Exact dimer ground states of a spin-(½, ½, 1, 1) chain with two dimers per cell

Each cell n ∈ ℤ has spins aₙ, bₙ, cₙ and dₙ of lengths ½, ½, 1 and 1 (ħ = 1), in that order. With Tₙ = aₙ + bₙ and Uₙ = cₙ + dₙ,

H = D + λV, D = Σₙ [0.5 Tₙ² + 0.5 Uₙ²], V = Σₙ [cₙ·Tₙ₊₁ − dₙ·Uₙ₊₁].

Singlets on these dimers have energy 0. Bracket the range −λ₋ ≤ λ ≤ λ₊ in which no state is lower.

Bounds are rounded outwards (lower ones down, upper ones up). Percentages come from the printed bounds.

If C is a spin, or a sum of spins, outside a dimer of total spin T, and has length at most ℓ, then −r T²/2 ≤ C·T ≤ ℓ T²/2, with r = 1 for ℓ = ½ and ℓ + 1 otherwise, the triplet being the worst case. H ≥ 0 as long as each dimer's term in D pays for its terms in λV.

For λ > 0, the terms of V, grouped by dimer, obey cₙ₋₁·Tₙ ≥ −2 Tₙ²/2 and −dₙ₋₁·Uₙ ≥ −Uₙ²/2, so λ₊ ≥ 1/2. H is also the sum of the translates of

0.5 T₂² + (1/6) U₁² + (1/3) U₂² + λ[c₁·T₂ − d₁·U₂],

which on c₁…d₂ first turns negative at |λ| = 0.7335 for total spin 1, 0.7215 for 2, 0.8852 for 3 and 1.2691 for 4 (and no sooner for any other), so λ₊ ≥ 0.721.

Any state with ⟨λV⟩ < 0 wins once |λ| > ⟨D⟩/|⟨V⟩|. Trial states that gained little or nothing are left out. As a product state that repeats every cell, couple c₁ with a₂ + b₂ (spin 1) to a singlet, so that, for example, ⟨c₁·a₂⟩ = −1; point d₁ up. Per cell this has ⟨D⟩ = 3 and ⟨V⟩ = −3, so λ₊ ≤ 1. The best state of a finite run, with singlets elsewhere, gives λ₊ ≤ 0.8697 on c₁…b₃ (total spin 1). Matrix-product states of bond dimension χ give λ₊ ≤ 2.1248/2.4882 ≤ 0.854 (χ = 4), 1.8737/2.2949 ≤ 0.8165 (χ = 8) and 1.8167/2.2301 ≤ 0.8147 (χ = 16). The shares printed above for c₁…d₂ are rounded, so its optimized bound below is higher. Sharing each term among its copies in a cluster, equally or optimally, gives these lower bounds on λ₊:

best cluster tried of each length | equal shares | optimized | short of 0.8147 by | time
c₁…d₂ | 0.6929 | 0.7219 | 11% | 0.04 s
d₁…b₃ | 0.539 | 0.788 | 3.3% | 0.05 s
c₁…b₃ | 0.686 | 0.789 | 3.2% | 0.2 s
b₁…b₃ | 0.686 | 0.789 | 3.2% | 0.5 s
b₁…c₃ | 0.686 | 0.789 | 3.2% | 6 s

So 0.789 ≤ λ₊ ≤ 0.8147. The lower bound comes from the row c₁…b₃, and the upper from the state with χ = 16, by separate certificates that are not printed.

For λ < 0, the terms of −V, grouped by dimer, obey −cₙ₋₁·Tₙ ≥ −Tₙ²/2 and dₙ₋₁·Uₙ ≥ −2 Uₙ²/2, so λ₋ ≥ 1/2. H is also the sum of the translates of

0.5 T₂² + 0.125 U₁² + 0.375 U₂² + λ[c₁·T₂ − d₁·U₂],

which on c₁…d₂ first turns negative at |λ| = 1.0000 for total spin 0, 0.5501 for 1, 0.7171 for 2 and 0.8970 for 3 (and no sooner for any other), so λ₋ ≥ 0.55.

As a product state that repeats every cell, couple a₁ with b₁ to a singlet, so that ⟨a₁·b₁⟩ = −3/4; couple d₁ with c₂ to a singlet, so that ⟨d₁·c₂⟩ = −2. Per cell this has ⟨D⟩ = 2 and ⟨V⟩ = 2, so λ₋ ≤ 1. Matrix-product states give λ₋ ≤ 0.8914/1.1794 ≤ 0.7559 (χ = 8) and 0.7166/1.0157 ≤ 0.7056 (χ = 16). Clusters give these lower bounds on λ₋:

best cluster tried of each length | equal shares | optimized | short of 0.7056 by | time
c₁…d₂ | 0.4999 | 0.550 | 22% | 0.04 s
b₁…d₂ | 0.4999 | 0.550 | 22% | 0.06 s
a₁…d₂ | 0.4999 | 0.550 | 22% | 0.1 s
d₁…d₃ | 0.4999 | 0.649 | 8.0% | 1 s
d₁…a₄ | 0.4999 | 0.649 | 8.0% | 7 s

So 0.649 ≤ λ₋ ≤ 0.7056. The lower bound comes from the row d₁…d₃, and the upper from the state with χ = 16, by separate certificates that are not printed.